Lower bounds from spin-reflection positivity for an acyclic C₁₂H₁₄ hydrocarbon in the Pariser–Parr–Pople model

The molecule is C₁₂H₁₄, with the SMILES C=CC=CC=CC(=C)C=CC=C. Its 12 carbons, numbered in that order, have one π orbital each, and the 11 bonds are 1–2–…–8, 9–10–11–12 and 7–9. The Hamiltonian is H = −t Σ hᵢⱼ + U Σ nᵢ↑nᵢ↓ + Σ Vᵢⱼ(nᵢ − 1)(nⱼ − 1), where hᵢⱼ = Σσ (c†ᵢσ cⱼσ + h.c.) hops along a bond. Here t = 2.4 eV and U = 11.13 eV. The geometry is idealized as flat, with bonds of 1.4 Å and 120° angles; 1–2–3–4, 2–3–4–5, 3–4–5–6, 4–5–6–7, 5–6–7–9, 6–7–9–10, 7–9–10–11 and 9–10–11–12 are trans. The last sum has each pair of atoms once. At r Å apart, Vᵢⱼ is the Mataga–Nishimoto form U/(1 + Ur/14.4) rounded to 0.01 eV, which at the shortest distances gives 5.35 eV at 1.40 Å, 3.87 eV at 2.425 Å and 3.52 eV at 2.80 Å.

E(M) is the lowest energy of this finite lattice model with 12 π electrons and Sᶻ = M, that is, with total spin at least M. We certify these energies and the spin gap.

Bounds are rounded outwards (lower ones down, upper ones up), unless marked ≈. Differences and percentages come from the printed numbers, and errors marked < are rounded up.

Atoms 1, 3, 5, 7, 10 and 12 form one sublattice, against six in the other, and we start from half the difference, M = 0. Exchange particles and holes for the down spins, with a sign on one sublattice. A state becomes a 924×924 matrix W, indexed by the occupations a of six up electrons and b of six down holes. H acts as L(W) = TW + WT + D∘W, where T is the spinless hopping, ∘ multiplies entries, and D(a, b) = ½Σᵢⱼ Vᵢⱼ(aᵢ − bᵢ)(aⱼ − bⱼ) with Vᵢᵢ = 11.13 eV. Moving one electron from atom 1 to 2 costs D = 11.13 − 5.35 = 5.78 eV. The matrix V has no eigenvalue below 4.71 eV, so the cross term −a·Vb is minus a Gram matrix.

Replacing a Hermitian W by |W| can't raise that term and changes no other, so some lowest state has W₀ ⪰ 0 (Lieb). If W ≻ 0 and L(W) ⪰ eW, then E(0) tr(W₀W) = tr(W₀L(W)) ≥ e tr(W₀W). This matrix form of Barta's bound needs only 924×924 factorizations for 853,776 amplitudes. The Hückel levels are ±4.895, ±4.208, ±3.533, ±2.635, ±1.293 and ±0.771 eV. W = 1 has L(W) = 2T, so the lowest six give e ≈ 2×(−17.335) = −34.670 eV. The best determinant found gives −17.96251 eV and a converged Lanczos vector −20.57436 eV. Errors below are measured from the latter, as shares of the correlation energy between the two, 2.61185 eV.

The matrix exp(−βT) is a projected spin-density-wave state, and multiplying its entries by exp(−gD), a Jastrow factor, keeps it positive (β and g are in 1/eV). With tr W² = 1 and δ = 10⁻⁷ added to the diagonal, the largest e and the Rayleigh quotient bracket E(0) (a dash is below −100):

β | g = 0 | g = 0.02 | g = 0.05 | g = 0.07 | g = 0.1
0.15 | [−25.0, −14.5] | [−25.6, −13.6] | [−26.6, −12.2] | [−27.3, −11.2] | [−28.2, −9.8]
0.3 | [−65, −18.4] | [−27.6, −18.4] | [−22.9, −17.7] | [−23.6, −17.1] | [−24.7, −15.7]
0.4 | [–, −18.6] | [−61, −19.1] | [−22.3, −19.1] | [−22.3, −18.8] | [−23.4, −17.8]
0.7 | [–, −17.7] | [–, −18.8] | [−44, −19.89] | [−27.1, −20.14] | [−23.0, −19.91]
1.5 | [–, −16.5] | [–, −17.9] | [−78, −19.3] | [−58, −19.93] | [−45, −20.13]
3 | [–, −16.1] | [–, −17.6] | [–, −19.1] | [−80, −19.72] | [−59, −19.99]

The best lower bound here, at β = 0.4 and g = 0.07, errs by 66%, and the best upper bound, at β = 0.7 and g = 0.07, by 17%. Lanczos vectors grown from W = 1 needn't be positive, so δ is tuned for their lower bounds.

steps | least eigenvalue of W | δ | E(0) ≥ | error | E(0) ≤ | error
4 | −0.03 | 0.1 | −27.12 | 251% | −16.498 | 156%
8 | −0.01 | 0.1 | −23.59 | 115% | −19.904 | 26%
12 | −0.008 | 0.1 | −27.11 | 250% | −20.501 | 2.8%
16 | −0.002 | 0.03 | −27.41 | 262% | −20.5704 | 0.15%
24 | −6×10⁻⁵ | 3×10⁻⁴ | −21.88 | 50% | −20.57432 | 0.0015%
32 | −6×10⁻⁶ | 3×10⁻⁵ | −21.40 | 32% | −20.57436 | <0.0004%

After 97 Lanczos steps, W's eigenvalues begin 0.780, 0.326, 0.261, 0.205 and 0.175, and 34 of the 924 are below 10⁻⁷. With δ = 10⁻⁹ it proves −20.57438 ≤ E(0) ≤ −20.57436 eV, in 14 s. Other sectors go the same way.

M | size of W | free electrons | E(M) ≥ | E(M) ≤ | E(M) − E(M − 1)
0 | 924 | −34.670 | −20.5744 | −20.5743 | –
1 | 792 | −33.128 | −19.5870 | −19.5869 | [0.9873, 0.9875]
2 | 495 | −30.542 | −18.1206 | −18.1205 | [1.4663, 1.4665]
3 | 220 | −25.272 | −14.7790 | −14.7789 | [3.3415, 3.3417]
4 | 66 | −18.206 | −10.5135 | −10.5133 | [4.2654, 4.2657]
5 | 12 | −9.790 | −5.6754 | −5.6753 | [4.8379, 4.8382]
6 | 1 | 0.000 | 0.0000 | 0.0000 | [5.6753, 5.6754]

So the ground state is a singlet, and the lowest state of higher spin is 0.9873 to 0.9875 eV above it, against 1.542 eV for free electrons.